Proving Temple's hypothesis for ¹Σ⁺, ³Σ⁺ and ³Π in BeHe₂⁶⁺ (line with spacings R and 2R, R = 1 bohr)

Two electrons move in the continuum around fixed nuclei: He(1), Be and He(2) lie on a line in that order, with spacings R and 2R, where R = 1. In atomic units Ĥ = h₁ + h₂ + 1/r₁₂, with h = −∇²/2 − 2/r_He(1) − 4/r_Be − 2/r_He(2). Energies omit the nuclear repulsion, 8/1 + 8/2 + 4/3 ≈ 13.333. The point group is C∞v, of whose rotations about the z axis only multiples of 45° are used to sort the states. In each of the sectors ¹Σ⁺ (totally symmetric), ³Σ⁺ and ³Π (transforming like x), the levels are E₀ ≤ E₁ ≤ …, with each multiplet counted once. How much repulsion must a bound on E₁ keep for Temple's inequality to bound E₀?

Bounds are rounded outwards (lower ones and ρ down, upper ones up). Gaps and widths come from the printed numbers, and the gaps are rounded up.

For a normalized ψ of K symmetrized correlated Gaussians, λ = ⟨Ĥ⟩ is an upper bound and r = (Ĥ − λ)ψ is the residual. If λ < ρ ≤ E₁, then (Ĥ − E₀)(Ĥ − ρ) ≥ 0, which gives Temple's E₀ ≥ λ − ‖r‖²/(ρ − λ). Even with half its kinetic energy, h is certified to stay above −22. So with T the electrons' kinetic energy and any s > 0, Ĥ + c ≥ (T + s)/2 for c = 44 + s/2. Dividing the product by Ĥ + c discounts the residual's short wavelengths, and gives the weighted bound E₀ ≥ λ − μ(ρ + c)/(ρ − λ) for a certified μ ≥ 2⟨r|(T + s)⁻¹|r⟩. Both norms are rounded up far enough to cover the rounding of λ.

The states of h below −1.66 are counted by the eigenvalues above 1 of its Birman–Schwinger kernel. Expanding that in 1950 Sturmians, with a bound on the rest, shows that eigenvalue number 26 is at most 0.988, so there are only 25: 9×σ + 5×π + 2×δ + φ. Gaussian orbitals |i⟩ approximate those, and 6×σ + δ + 3×π more, marked °, allow for correlation. Bounds on their residuals prove h ≥ Σ eᵢ|i⟩⟨i| − 1.66(1 − P), where P projects on all 39. These are the main ones used below, with their radius about the centre of charge, their mean inverse distance from each kind of centre (which shows where they sit) and their e:

orbital | √⟨r²⟩ | ⟨1/r_He(1)⟩ | ⟨1/r_Be⟩ | ⟨1/r_He(2)⟩ | e
1σ | 0.521 | 1.05 | 3.97 | 0.49 | −11.041
2σ | 1.28 | 2.28 | 1.24 | 0.38 | −6.124
3σ | 1.60 | 0.45 | 0.74 | 1.65 | −4.907
1π | 1.19 | 0.85 | 1.16 | 0.45 | −4.476
4σ | 1.6 | 0.56 | 0.98 | 1.09 | −3.896
5σ | 1.7 | 0.93 | 0.86 | 0.54 | −3.054
2π | 1.8 | 0.63 | 0.65 | 0.58 | −2.997
6σ | 2.4 | 0.82 | 0.64 | 0.36 | −2.702
3π | 2.3 | 0.54 | 0.65 | 0.41 | −2.491
4π | 2.5 | 0.48 | 0.48 | 0.53 | −2.095
5π | 3.3 | 0.38 | 0.41 | 0.37 | −1.752
10σ° | 2.0 | 0.99 | 1.26 | 0.89 | −1.481
7π° | 1.9 | 1.35 | 0.95 | 0.39 | −0.681
8π° | 1.6 | 0.86 | 1.63 | 0.53 | −0.064
15σ° | 1.1 | 2.19 | 2.67 | 0.60 | 2.942

Without repulsion a configuration has its bare energy, the sum of its e. A state with an electron outside P is only known to lie above −11.041 − 1.66 = −12.701, a ceiling on every bound from these orbitals. Bazley's projection restores part of the repulsion: by Cauchy–Schwarz, 1/r₁₂ is at least the operator that is (Q r₁₂ Q)⁻¹ on a set Q of configurations and 0 elsewhere, so that replacement lowers every level. A bound is set either by an eigenvalue of the matrix inside Q or by something left outside. Q starts from the lowest two configurations. Each later step adds the lowest one outside if that holds the bound down, and otherwise the one that gains most at that step. The first few give a certificate: with their bare energies D on a diagonal and a rounded matrix M ≥ Q r₁₂ Q, completing squares in D + M⁻¹ − x leaves as many negative ones as there are eigenvalues below x. That is done with the exact M⁻¹ and shown rounded, without terms under 0.0005, and rounding M and x can leave it a little below the table's row for the same configurations. The conclusions use each table's last row, and not these short certificates. Each table also shows how far below λ the two bounds on E₀ fall with that ρ, rounded up.

¹Σ⁺ has 15·16/2 (σ⊗σ) + 8·9/2 (π⊗π) + 3·4/2 (δ⊗δ) + 1·2/2 (φ⊗φ) = 163 configurations. With K = 256 (39 s), λ = −19.7500787, ‖r‖² = 0.974, s = 10, c = 49 and μ = 1.42×10⁻⁶.

added to Q | its bare energy | ρ set by | ρ | ρ − λ | Temple gap | weighted gap
nothing |  | 1σ 2σ | −17.165 | 2.5850787 | 0.377 | 0.0000175
(1σ)² | −11.041 − 11.041 = −22.082 | 1σ 2σ | −17.165 | 2.5850787 | 0.377 | 0.0000175
1σ 2σ | −11.041 − 6.124 = −17.165 | Q's matrix | −16.164 | 3.5860787 | 0.272 | 0.0000131
1σ 6σ | −11.041 − 2.702 = −13.743 | Q's matrix | −16.139 | 3.6110787 | 0.270 | 0.0000130
1σ 10σ° | −11.041 − 1.481 = −12.522 | Q's matrix | −16.117 | 3.6330787 | 0.269 | 0.0000129
1σ 15σ° | −11.041 + 2.942 = −8.099 | Q's matrix | −16.095 | 3.6550787 | 0.267 | 0.0000128
1σ 5σ | −11.041 − 3.054 = −14.095 | Q's matrix | −16.084 | 3.6660787 | 0.266 | 0.0000128
all 163 |  | Q's matrix | −16.002 | 3.7480787 | 0.260 | 0.0000126

Dropping the repulsion already gives ρ > λ. For the first three, with x = −16.142:

rows of M | rows of M⁻¹, to four decimals | diagonal of D + M⁻¹ − x
0.554  −0.111  −0.038 | 1.8514  0.2120  0.0565 | −4.0886
−0.111  1.032  −0.236 | 0.2120  1.0184  0.1165 | −0.0046
−0.038  −0.236  2.132 | 0.0565  0.1165  0.4829 | 2.8819

The quadratic form is about −4.089(v₁ − 0.052v₂ − 0.014v₃)² + 2.883(v₃ + 0.041v₂)² + 0.0015v₂². Outside Q nothing is below 1σ 3σ at −15.948, so E₁ ≥ −16.142, against the table's −16.139.

³Σ⁺ has 15·14/2 (σ⊗σ) + 8·7/2 (π⊗π) + 3·2/2 (δ⊗δ) = 136 configurations. With K = 256 (39 s), λ = −16.156740, ‖r‖² = 1.03, s = 10, c = 49 and μ = 1.07×10⁻⁵.

added to Q | its bare energy | ρ set by | ρ | ρ − λ | Temple gap | weighted gap
nothing |  | 1σ 3σ | −15.948 | 0.208740 | 4.94 | 0.001695
1σ 2σ | −11.041 − 6.124 = −17.165 | 1σ 3σ | −15.948 | 0.208740 | 4.94 | 0.001695
1σ 3σ | −11.041 − 4.907 = −15.948 | Q's matrix | −15.387 | 0.769740 | 1.34 | 0.000468
1σ 4σ | −11.041 − 3.896 = −14.937 | Q's matrix | −15.376 | 0.780740 | 1.32 | 0.000461
1σ 5σ | −11.041 − 3.054 = −14.095 | Q's matrix | −15.369 | 0.787740 | 1.31 | 0.000457
2σ 3σ | −6.124 − 4.907 = −11.031 | Q's matrix | −15.366 | 0.790740 | 1.31 | 0.000456
1σ 6σ | −11.041 − 2.702 = −13.743 | Q's matrix | −15.363 | 0.793740 | 1.30 | 0.000454
all 136 |  | Q's matrix | −15.344 | 0.812740 | 1.27 | 0.000444

Dropping the repulsion already gives ρ > λ. For the first three, with x = −15.377:

rows of M | rows of M⁻¹, to four decimals | diagonal of D + M⁻¹ − x
1.130  −0.025  0.076 | 0.8878  0.0038  −0.0412 | −0.9002
−0.025  1.784  −0.375 | 0.0038  0.5895  0.1377 | 0.0185
0.076  −0.375  1.603 | −0.0412  0.1377  0.6580 | 1.0980

The quadratic form is about 1.098(v₃ − 0.038v₁ + 0.125v₂)² − 0.902(v₁ − 0.010v₂)² + 0.0014v₂². Outside Q nothing is below 1σ 5σ at −14.095, so E₁ ≥ −15.377, against the table's −15.376.

³Π has 15·8 (σ⊗π) + 8·3 (π⊗δ) + 3·1 (δ⊗φ) = 147 configurations. With K = 256 (73 s), λ = −14.533751, ‖r‖² = 1.13, s = 10, c = 49 and μ = 2.17×10⁻⁵. This ψ also reaches ³Φ, which Bazley's bound puts above −12.701.

added to Q | its bare energy | ρ set by | ρ | ρ − λ | Temple gap | weighted gap
nothing |  | 1σ 2π | −14.038 | 0.495751 | 2.28 | 0.001531
1σ 1π | −11.041 − 4.476 = −15.517 | 1σ 2π | −14.038 | 0.495751 | 2.28 | 0.001531
1σ 2π | −11.041 − 2.997 = −14.038 | 1σ 3π | −13.532 | 1.001751 | 1.13 | 0.000769
1σ 3π | −11.041 − 2.491 = −13.532 | Q's matrix | −13.483 | 1.050751 | 1.08 | 0.000734
1σ 5π | −11.041 − 1.752 = −12.793 | Q's matrix | −13.469 | 1.064751 | 1.07 | 0.000725
1σ 8π° | −11.041 − 0.064 = −11.105 | Q's matrix | −13.461 | 1.072751 | 1.06 | 0.000719
1σ 7π° | −11.041 − 0.681 = −11.722 | Q's matrix | −13.455 | 1.078751 | 1.05 | 0.000716
all 147 |  | Q's matrix | −13.440 | 1.093751 | 1.04 | 0.000706

Dropping the repulsion already gives ρ > λ. For the first three, with x = −13.483:

rows of M | rows of M⁻¹, to four decimals | diagonal of D + M⁻¹ − x
1.161  −0.047  −0.319 | 0.8975  0.0110  0.1299 | −1.1365
−0.047  1.802  0.172 | 0.0110  0.5593  −0.0423 | 0.0043
−0.319  0.172  2.189 | 0.1299  −0.0423  0.4791 | 0.4301

The quadratic form is about −1.137(v₁ − 0.010v₂ − 0.114v₃)² + 0.445(v₃ − 0.092v₂)² + 0.0006v₂². Outside Q nothing is below 1σ 4π at −13.136, so E₁ ≥ −13.483.

Below, E₀ is enclosed by λ and the smallest gap. Separate Ritz calculations bound E₁ from above. The width of E₀'s enclosure is given relative to the ionization energy (the ion's ground energy, from a separate trial function, less this level's upper bound: −11.032 + 19.750 = 8.718 for ¹Σ⁺, −11.032 + 16.156 = 5.124 for ³Σ⁺, −11.032 + 14.533 = 3.501 for ³Π).

sector | leading configurations of E₀ → E₁ (uncertified) | E₀ | width | E₁ | E₁ − E₀
¹Σ⁺ | (1σ)² (98%) → 1σ 2σ (96%) | [−19.7500913, −19.7500787] | 0.00014% | [−16.002, −15.928] | [3.748, 3.823]
³Σ⁺ | 1σ 2σ (99%) → 1σ 3σ (97%) | [−16.157184, −16.156740] | 0.0087% | [−15.344, −15.312] | [0.812, 0.846]
³Π | 1σ 1π (98%) → 1σ 2π (96%) | [−14.534457, −14.533751] | 0.020% | [−13.44, −13.420] | [1.093, 1.115]

The second Ritz value of ψ's Gaussians, −15.925 in ¹Σ⁺ and −13.415 in ³Π, is above E₁ and would be a false ρ. The lowest triplet is ³Σ⁺, as the same methods give ³Π ≥ −14.534457, ³Δ ≥ −13.078 and at least −12.701 in every other sector.